Heat-bath dynamics of sequences of 4 letters with forbidden neighbours

Each site of an infinite chain holds one of a, b, c, d. There may be no string bd, ca, cc, db, dc or dd. All allowed configurations have equal weight. At rate 1 each site is redrawn given all the others. Bound the generator's gap Δ in equilibrium.

All bounds are rounded outwards (lower ones down, upper ones up). The percentage width comes from the printed bounds.

Minus the generator is H = Σhᵢ, with projectors hᵢ = 1 − (conditional average over site i). In each context, with a dot for that site, the odds of a:b:c:d are
1:1:0:1 in a·a
1:1:1:0 in a·b b·b
1:1:0:0 in a·c b·a b·c
1:0:1:0 in a·d b·d
0:1:0:1 in c·a
Elsewhere its value is forced.
The moves connect all fillings of 3 or more sites, so only constants are invariant.

H² is H plus anticommutators, and only nearby ones can be negative. They obey {hᵢ,hⱼ} ≥ −c(hᵢ + hⱼ), with c the largest canonical correlation below 1 between the two sites, given the rest. The leading cases, one for each nonzero value:
context | joint weights | c²
a··a | [[1,1,0,1], [1,1,0,0], [0,1,0,1], [1,0,0,0]] | 36x² − 17x + 1 = 0, x = (17 + √145)/72
a··b | [[1,1,1,0], [1,1,1,0], [0,1,0,0], [1,0,0,0]] | (9x − 1)(3x − 1) = 0, x = 1/3
a··d | [[1,0,1,0], [1,0,1,0], [0,0,0,0], [1,0,0,0]] | 1/6
b··a | [[1,1,0,1], [1,1,0,0], [0,1,0,1], [0,0,0,0]] | (36x − 1)(4x − 1) = 0, x = 1/4
b··b | [[1,1,1,0], [1,1,1,0], [0,1,0,0], [0,0,0,0]] | 2/9
So c ≤ 0.636: H² ≥ (1 − 2c)H has coefficient −0.272 and fails.

The transfer matrix on a, b, c, d is [[1,1,1,1], [1,1,1,0], [0,1,0,1], [1,0,0,0]]. From x⁴ − 2x³ − 2x² + 1 = 0 its top eigenvalue is 2.692, with left vector (1, 1.039, 0.7574, 0.6529) and right (1, 0.8620, 0.4582, 0.3715). Unrounded, these give P(aa) = 0.14949, P(ab) = 0.12886, P(ac) = 0.06851, P(ad) = 0.05554, P(ba) = 0.15530, P(bb) = 0.13386, P(bc) = 0.07117, P(cb) = 0.09760, P(cd) = 0.04207, P(da) = 0.09760.

Upper bounds. A test function Σₓe^(ikx)uₓ gives Δ ≤ f/S, its Dirichlet form over its variance, per site. Below, [w] is 1 where the string w occurs and 0 elsewhere. For u = [c] − [d] at k = π, f sums probability × rate × |change|² over one direction of each move that contributes: (c→a)b 0.0976 × 1/3 × 1; (c→a)d 0.0421 × 1/2 × 1; (c→b)b 0.0976 × 1/3 × 1; a(d→a) 0.0555 × 1/3 × 1; a(d→b) 0.0555 × 1/3 × 1; c(d→b) 0.0421 × 1/2 × 1. S is the Fourier sum of the covariances at all distances, and both come from unrounded values. The best few distinct bounds from each length of string, with k the best multiple of π/2 or π/3 for each u:
u | mean | covariance at distance 0, 1, … | k | S | f | Δ ≤
[d] | 0.0976 | 0.0881, −0.00953, 0.00394 | π | 0.1132 | 0.05806 | 0.513
[a] − [d] | 0.305 | 0.407, −0.0965, 0.00966 | π | 0.605 | 0.273 | 0.452
[b] − [c] | 0.221 | 0.451, −0.0836, 0.0306 | π | 0.678 | 0.329 | 0.486
[c] − [d] | 0.0421 | 0.236, −0.0438, 0.0144 | π | 0.3498 | 0.1442 | 0.413
[cb] | 0.0976 | 0.0881, −0.00953, 0.00394 | π | 0.1132 | 0.08610 | 0.761
[da] | 0.0976 | 0.0881, −0.00953, 0.00394 | π | 0.1132 | 0.05806 | 0.513
Optimizing u on 2, 3, 4, 5 sites (6, 17, 46, 123 parameters, 0.1 s) gives Δ ≤ 0.268, 0.2538, 0.2527, 0.2526 at k = π.

Lower bounds. Let εₘ be the least nonzero level of m consecutive terms with the worst fixed boundary. Terms more than 1 apart commute, so their products are ≥ 0, and ‖h‖ ≤ 1. Squaring the block and adding its translates, as Knabe did, then gives Δ ≥ (mεₘ − 1)/(m − 1). Gosset and Mozgunov's weights j(m + 1 − j) on the terms give (35/32)(ε₅ − 1/7) at m = 5. A semidefinite program also finds a γ for which H² − γH splits into positive m-term pieces and positive distant products, so Δ ≥ γ.
m | largest matrix | εₘ ≥ | that boundary | Knabe | Gosset–Mozgunov | unknowns in the program | γ | seconds
2 | 8 | 0.3648 | a…a | none | none | 15 | fails (≈ −0.0054) | 0.04
3 | 22 | 0.2761 | a…a | none | none | 162 | 0.220 | 0.2
4 | 59 | 0.2615 | b…a | 0.0153 | 0.0732 | 1340 | 0.2495 | 2
5 | 159 | 0.2571 | b…a | 0.0713 | 0.124 | – | not run | 0.09

So 0.2495 ≤ Δ ≤ 0.2526, a width of 1.2% of the upper bound.